Three different atoms in a one-dimensional trap

Atoms A, B and C of masses 1, 4 and 3 move on a continuous line, each in a harmonic trap with ħ = ω = 1. Pairs repel by gδ(x − x′), with g(AB) = 0.5, g(AC) = 5 and g(BC) = 3. E is the second level of odd parity of the internal motion, without the centre of mass's ½.

Bounds are rounded outwards (lower ones down, upper ones up). Gaps come from the printed numbers.

In mass-scaled coordinates this is a plane oscillator, where a pair of reduced mass μ makes a δ line of strength γ = g√μ: 0.5√(4/5) = 0.44721 for AB, 5√(3/4) = 4.3301 for AC and 3√(12/7) = 3.9279 for BC. Each ordering fills a wedge of angle φ, with cos²φ = (4/5) × (3/4)/1² = 3/5 (39.232°) for BAC, cos²φ = (4/5) × (12/7)/4² = 3/35 (72.976°) for ABC and cos²φ = (3/4) × (12/7)/3² = 1/7 (67.792°) for ACB. Free levels are 2, 2, 4, 4, 4, 4, 6, 6, …, and hard cores on all three pairs give 1 + 180°/67.792° in ACB, so 2 ≤ E ≤ 3.656.

In the free states with (1, 0) and (0, 1) quanta along and across AB, √π V = 0.44721 × [[1, 0], [0, 0]] + 4.3301 × [[3/5, 0.4899], [0.4899, 2/5]] + 3.9279 × [[3/35, −0.2799], [−0.2799, 32/35]] ≈ [[3.382, 1.022], [1.022, 5.323]], with eigenvalues 2.943 and 5.762, so first order estimates 2 + 5.762/√π = 5.251, beyond even the hard-core value.

Weinstein weakens each line by letting it act on only n Hermite modes. With G their free resolvent, each negative eigenvalue of 1/γ + G(ε) is a level lifted above ε. Take ε = 3.19 and the mode x exp(−x²/2), which leaves 1.69 for the motion across. On one line G = Γ(−0.595)/2Γ(−0.095) = 0.1642. Between lines whose directions differ by θ, √π G = Σⱼ C(2j, j) 4⁻ʲ cos²ʲ⁻¹θ (cos²θ − 2j sin²θ)/(2j + 2 − ε):
AB and AC, θ = 39.232°: √(3/5) × [−1/1.19 − (1/10)/0.81 − (9/40)/2.81 − (81/400)/4.81 − (2457/16000)/6.81 + …], so the whole series gives G = −0.4967
AB and BC, θ = 72.976°: √(3/35) × [−1/1.19 − (61/70)/0.81 − (45/392)/2.81 − (243/19600)/4.81 − 0.00124/6.81 + …], so G = −0.3237
AC and BC, θ = 180° − 67.792°: −√(1/7) × [−1/1.19 − (11/14)/0.81 − (69/392)/2.81 − (25/784)/4.81 − 0.00535/6.81 + …], so G = 0.4010.
On AB, AC and BC, 1/γ + G = [[2.2361 + 0.1642, −0.4967, −0.3237], [−0.4967, 0.2309 + 0.1642, 0.4010], [−0.3237, 0.4010, 0.2546 + 0.1642]], with eigenvalues −0.0028, 0.623 and 2.59. Of two free levels under 3.19, one can stay, so E ≥ 3.19. At 3.24, [[2.445, −0.486, −0.330], [−0.486, 0.439, 0.408], [−0.330, 0.408, 0.463]] lifts zero of two, too few.

Rayleigh–Ritz with polynomials in each wedge's polar coordinates gives upper bounds. Gaps are relative to the shift from 2, about 1.25.
n | trial functions | lower | upper | gap | time
1 | hard cores | 3.19 | 3.66 | 38% | 0.11 s
2 | 18 | 3.245 | 3.260 | 1.2% | 0.14 s
4 | 60 | 3.24878 | 3.24923 | 0.036% | 0.17 s
8 | 126 | 3.249151 | 3.249210 | 0.0047% | 0.27 s
16 | 270 | 3.2492003 | 3.2492090 | 0.00070% | 0.52 s
32 | 432 | 3.2492075 | 3.2492090 | 0.00012% | 1.4 s
So 3.2492075 ≤ E ≤ 3.2492090. Eight modes give 3.234 without AB (whose trial ⟨V⟩ is 0.016), 2.799 without AC (whose trial ⟨V⟩ is 0.197) and 2.934 without BC (whose trial ⟨V⟩ is 0.168).

The same methods enclose the other low levels of this symmetry.
level | free | bounds (lower at n = 8) | all cores hard
lowest | 2 | [2.658956, 2.658996] | 1 + 180°/72.976° ≈ 3.467 in ABC
third | 4 | [4.211509, 4.211516] | 3 + 180°/72.976° ≈ 5.467 in ABC
fourth | 4 | [4.60764, 4.60777] | 1 + 180°/39.232° ≈ 5.588 in BAC
fifth | 4 | [5.17672, 5.17695] | 3 + 180°/67.792° ≈ 5.655 in ACB
sixth | 4 | [5.362841, 5.362843] | 1 + 360°/72.976° ≈ 5.933 in ABC

Scaling all couplings:
g(AB), g(AC), g(BC) | lower at n = 16 | upper
0.05, 0.5, 0.3 | 2.2880173 | 2.2880176
0.25, 2.5, 1.5 | 2.9380117 | 2.9380165
1, 10, 6 | 3.452754 | 3.452765
5, 50, 30 | 3.616559 | 3.616571